Ground-state bootstrap of two planar rotors with chiral coupling

The angles φⱼ have period 2π, and nⱼ = −i ∂/∂φⱼ has no cut-off. H = n₁² + 0.5n₂² + V, with
  V = 2 cos φ₁ − cos φ₂ + 6 sin(φ₁ − φ₂).
Bound the ground energy E₀ on both sides.

Bounds are rounded outwards (lower ones down, upper ones up). Gaps and growth factors come from the printed numbers.

For an angle θ, write i[H, θ] = 2κm with [θ, m] = i, and V′ = i[m, V]. The stationarity of m sin tθ is the recursion 2κt⟨m cos tθ m⟩ = ⟨V′ sin tθ⟩ − ½κt³⟨cos tθ⟩. For instance, at t = 1:
  θ = φ₁: κ = 1, m = n₁, V′ = −2 sin φ₁ + 6 cos(φ₁ − φ₂)
    ⟨m cos θ m⟩ = −0.5 − 0.25⟨cos φ₁⟩ + 1.5⟨sin φ₂⟩ + 0.5⟨cos 2φ₁⟩ + 1.5⟨sin(2φ₁ − φ₂)⟩
  θ = φ₁ − φ₂: κ = 1.5, m = (2n₁ − n₂)/3, V′ = (−4 sin φ₁ − sin φ₂ + 18 cos(φ₁ − φ₂))/3
    ⟨m cos θ m⟩ = (2⟨cos φ₁⟩ − 8⟨cos φ₂⟩ − 9⟨cos(φ₁ − φ₂)⟩ + 8⟨cos(2φ₁ − φ₂)⟩ − 2⟨cos(φ₁ − 2φ₂)⟩ + 36⟨sin(2φ₁ − 2φ₂)⟩)/36
  θ = φ₂: κ = 0.5, m = n₂, V′ = sin φ₂ − 6 cos(φ₁ − φ₂)
    ⟨m cos θ m⟩ = 0.5 − 3⟨sin φ₁⟩ − 0.25⟨cos φ₂⟩ − 0.5⟨cos 2φ₂⟩ + 3⟨sin(φ₁ − 2φ₂)⟩

For a real periodic F, H is the local energy ε = (H exp F)/exp F plus a positive form in the operators ∂ⱼ − ∂ⱼF. Take
  F = −0.4 cos φ₁ + 0.2 cos φ₂ − 1.2 sin(φ₁ − φ₂)
  ∂₁F = 0.4 sin φ₁ − 1.2 cos(φ₁ − φ₂)
  ∂₂F = −0.2 sin φ₂ + 1.2 cos(φ₁ − φ₂)
  ε = −1.17 + 1.6 cos φ₁ + 0.12 sin φ₁ − 0.9 cos φ₂ + 0.48 sin φ₂ + 0.08 cos 2φ₁ + 4.2 sin(φ₁ − φ₂) + 0.01 cos 2φ₂ + 0.48 sin(2φ₁ − φ₂) − 0.12 sin(φ₁ − 2φ₂) − 1.08 cos(2φ₁ − 2φ₂)
A sum of squares proves ε ≥ −6.19, so E₀ ≥ −6.19. With more harmonics,
  F = −0.56 cos φ₁ + 0.44 cos φ₂ − 0.51 sin φ₂ − 1.45 sin(φ₁ − φ₂) − 0.02 sin(2φ₁ − φ₂) + 0.07 cos(2φ₁ − 2φ₂)
  ε = −1.8627 + 1.73725 cos φ₁ + 0.319 sin φ₁ − 0.78 cos φ₂ + 0.564 sin φ₂ + 0.1619 cos 2φ₁ + 0.0044 sin 2φ₁ + 3.4981 sin(φ₁ − φ₂) − 0.016625 cos 2φ₂ − 0.1122 sin 2φ₂ − 0.0308 cos(2φ₁ − φ₂) + 0.7577 sin(2φ₁ − φ₂) + 0.44815 cos(φ₁ − 2φ₂) − 0.319 sin(φ₁ − 2φ₂) + 0.0224 sin(3φ₁ − φ₂) − 1.151775 cos(2φ₁ − 2φ₂) − 0.0044 sin(2φ₁ − 2φ₂) − 0.1509 cos(3φ₁ − 2φ₂) + 0.0308 cos(2φ₁ − 3φ₂) + 0.0357 sin(2φ₁ − 3φ₂) − 0.0009 cos(4φ₁ − 2φ₂) − 0.3045 sin(3φ₁ − 3φ₂) − 0.007 sin(4φ₁ − 3φ₂) + 0.0147 cos(4φ₁ − 4φ₂)
Now ε ≥ −5.9, so E₀ ≥ −5.9.

At level L, an operator O combines products of up to L of V's exponentials, and of up to L − 1 with one nⱼ. Every state has ⟨O†O⟩ ≥ 0, and the ground state is stationary and has ⟨O†[H, O]⟩ ≥ 0 too. The least and greatest ⟨H⟩ that they allow bound E₀, by exactly checked semidefinite duals. The gap is from the lower bound to the best trial energy, relative to the zero-point energy, E₀ − min V ≈ 2.74.

L | operators | lower, from ⟨O†O⟩ alone | lower | upper | gap | seconds
1 | 9 | −5.76 | −5.73 | none | 0.062 | 0.07
2 | 33 | −5.5683 | −5.5622 | −5.30 | 5.1×10⁻⁴ | 1

Trial states give E₀ ≤ −5.23 (a product state) and E₀ ≤ −5.5608 (all |nⱼ| ≤ 15). With constraints left out at level 2:

restriction | lower | distance from the best trial energy grows by
no exponential multiplies an nⱼ | −5.592 | ×22
only multiples of one term's angle | −5.5630 | ×1.6
no new operator uses φ₁ | −5.5643 | ×2.5
no new operator uses φ₁ − φ₂ | −5.5695 | ×6.2
no new operator uses φ₂ | −5.5644 | ×2.6

The constraints bound other means too. The last two columns are uncertified.

mean of | certified at level 2, with ⟨H⟩ ≤ the trial energy | an optimum of ⟨O†O⟩ ≥ 0 at level 1 | product state
sin(φ₁ − φ₂) | [−0.82335, −0.82267] | −0.83 | −0.77
cos φ₁ | [−0.7321, −0.7305] | −0.73 | −0.78
cos φ₂ | [0.4587, 0.4599] | 0.46 | 0.51
n₁² | [0.8251, 0.8290] | 0.71 | 0.88
n₁n₂ | [−0.4742, −0.4713] | −0.42 | 0 within 10⁻⁴
cos(φ₁ − φ₂) | [−0.11545, −0.11519] | −0.12 | −0.12
n₂² | [0.9431, 0.9475] | 0.80 | 1.13

The harmonic approximation min V + ½Σω, with min V ≈ −8.299 and ω ≈ 1.21, 4.53, gives −5.429, which is provably too high.